A one-dimensional cluster A₂BC with contact forces

The real line holds two bosons A of mass 4, one particle B of mass 1 and one particle C of mass 5. H = Σpᵢ²/2mᵢ + Σgᵢⱼδ(xᵢ − xⱼ) over six pairs (ħ = 1), where g(AA) = −4, g(AB) = −1, g(AC) = −3 and g(BC) = 0. Is A₂BC stable, and where is the bottom E of its spectrum?

Decimal bounds, including those on the margin of stability, are rounded outwards (lower ones down, upper ones up). Percentages come from the printed bounds.

A pair of reduced mass μ has the cusp exp(−κ|x|), with κ = −μg: κ(AA) = 4 × 2 = 8, κ(AB) = 1 × 4/5 = 4/5, κ(AC) = 3 × 20/9 = 20/3 and κ(BC) = 0 × 5/6 = 0. So A₂ is bound at −½ × 8 × 4 = −16, AB is bound at −½ × 4/5 × 1 = −2/5 and AC is bound at −½ × 20/3 × 3 = −10.

Hall–Post: the internal kinetic energy is the sum of the pairs' relative ones with weights (mᵢ + mⱼ)/14, and each weight divides that pair's energy. That gives E ≥ −16/(4/7) − 2 × (2/5)/(5/14) − 2 × 10/(9/14) = −13804/225 ≥ −61.3512.

Barta: E is at least the least Hψ/ψ of any positive ψ. The product ψ of the six cusps cancels every δ, and decays in each gap at the rate a = Σκ of the pairs spanning it. With vᵢ = −∂ᵢ ln ψ/mᵢ, the six orderings up to reflection have
ordering | a | v | Hψ/ψ = −Σ½mv² | probability, rounded to sum to 1
AABC | 232/15, 224/15, 40/3 | −58/15, 2/15, 8/5, 8/3 | −6728/225 − 8/225 − 32/25 − 160/9 = −11024/225 | 0.0351
AACB | 232/15, 224/15, 8/5 | −58/15, 2/15, 8/3, 8/5 | −6728/225 − 8/225 − 160/9 − 32/25 = −11024/225 | 0.2923
ABAC | 232/15, 232/15, 40/3 | −58/15, 0, 8/15, 8/3 | −6728/225 − 128/225 − 160/9 = −10856/225 | 0.0339
ABCA | 232/15, 232/15, 232/15 | −58/15, 0, 0, 58/15 | −6728/225 − 6728/225 = −13456/225 | 0.0292
ACAB | 232/15, 232/15, 8/5 | −58/15, 0, 52/15, 8/5 | −6728/225 − 5408/225 − 32/25 = −12424/225 | 0.2822
BAAC | 8/5, 232/15, 40/3 | −8/5, −52/15, 8/15, 8/3 | −32/25 − 5408/225 − 128/225 − 160/9 = −9824/225 | 0.3273
The least value, in ABCA, proves E ≥ −13456/225 ≥ −59.8045. The probabilities go as 1/Πa, and averaging with their unrounded values gives E ≤ −49.2958.

The v need not be a gradient. Squaring ∂ᵢ + mᵢvᵢ proves E ≥ −max Σ½mv² whenever the separation speeds of two neighbours, before and after their exchange, add up to at least −2g: 8 for AA, 2 for AB, 6 for AC and 0 for BC. The optimum rounds to this, with v reversed and negated in mirror images.
ordering | v | Σ½mv²
AABC | −3.88, 0.12, 1.68, 2.68 | 49.5048
AACB | −3.88, 0.12, 2.68, 1.68 | 49.5048
ABAC | −3.82, −0.13, 0.31, 2.84 | 49.54945
ABCA | −3.53, 0.03, 0.03, 3.5 | 49.4245
ACAB | −3.6, −0.13, 3.31, 1.75 | 49.4057
BAAC | −1.91, −3.6, 0.4, 2.93 | 49.5263
In ACAB, for instance, AC has 3.47 + 2.53 = 6 with CAAB, CA has 3.44 + 2.56 = 6 with AACB and AB has −1.56 + 3.56 = 2 with ACBA. Hence E ≥ −49.54945.

For an upper bound, let the rate in a gap depend freely on the two groups that it separates: a = 15.2 for A–ABC, 1.8 for B–A₂C, 14.1 for C–A₂B, 15.1 for A₂–BC and 15.6 for AB–AC.
ordering | probability | v | Σ½mv² | contacts Σga
AABC | 0.0378 | −3.8, 0.025, 1, 2.82 | 49.26 | −60.8 − 15.1 = −75.9
AACB | 0.2961 | −3.8, 0.025, 2.66, 1.8 | 48.19 | −60.8 − 45.3 = −106.1
ABAC | 0.0366 | −3.8, −0.4, 0.375, 2.82 | 49.12 | −15.2 − 15.6 − 42.3 = −73.1
ABCA | 0.0339 | −3.8, −0.4, 0.08, 3.8 | 57.86 | −15.2 − 45.6 = −60.8
ACAB | 0.2866 | −3.8, −0.08, 3.45, 1.8 | 54.32 | −45.6 − 46.8 − 1.8 = −94.2
BAAC | 0.3090 | −1.8, −3.45, 0.375, 2.82 | 45.59 | −1.8 − 62.4 − 42.3 = −106.5
The unrounded entries give E ≤ −49.3806, and sums of 3, 8 and 24 such functions, with identical particles told apart and then symmetrized, give −49.3977, −49.4115 and −49.4200 (0.95 s).

Against E ≤ −49.4200, relative gaps are 24% for Hall–Post, 21% for Barta and 0.12% for the unrounded v, whose bound is −49.4801 (20 ms). Uncertified, the optimum's multipliers (and the trial state) give probability 0.293 (0.302) to BAAC, 0.298 (0.299) to AACB and 0.298 (0.291) to ACAB, the trial state's three likeliest orderings, while ⟨δ⟩ is 9.97 (9.92) for AA, 1.64 (1.63) for AB, 9.30 (9.32) for AC and 1.52 (1.55) for BC.

The same bound on the fragments gives thresholds of at least −47.7694 for B + A₂C, at least −17.6077 for C + A₂B, −16 for A₂ + BC, at least −10.4477 for A + ABC and −52/5 for AB + AC. So A₂BC is stable, by at least 1.6506, or about 3.3% of |E|.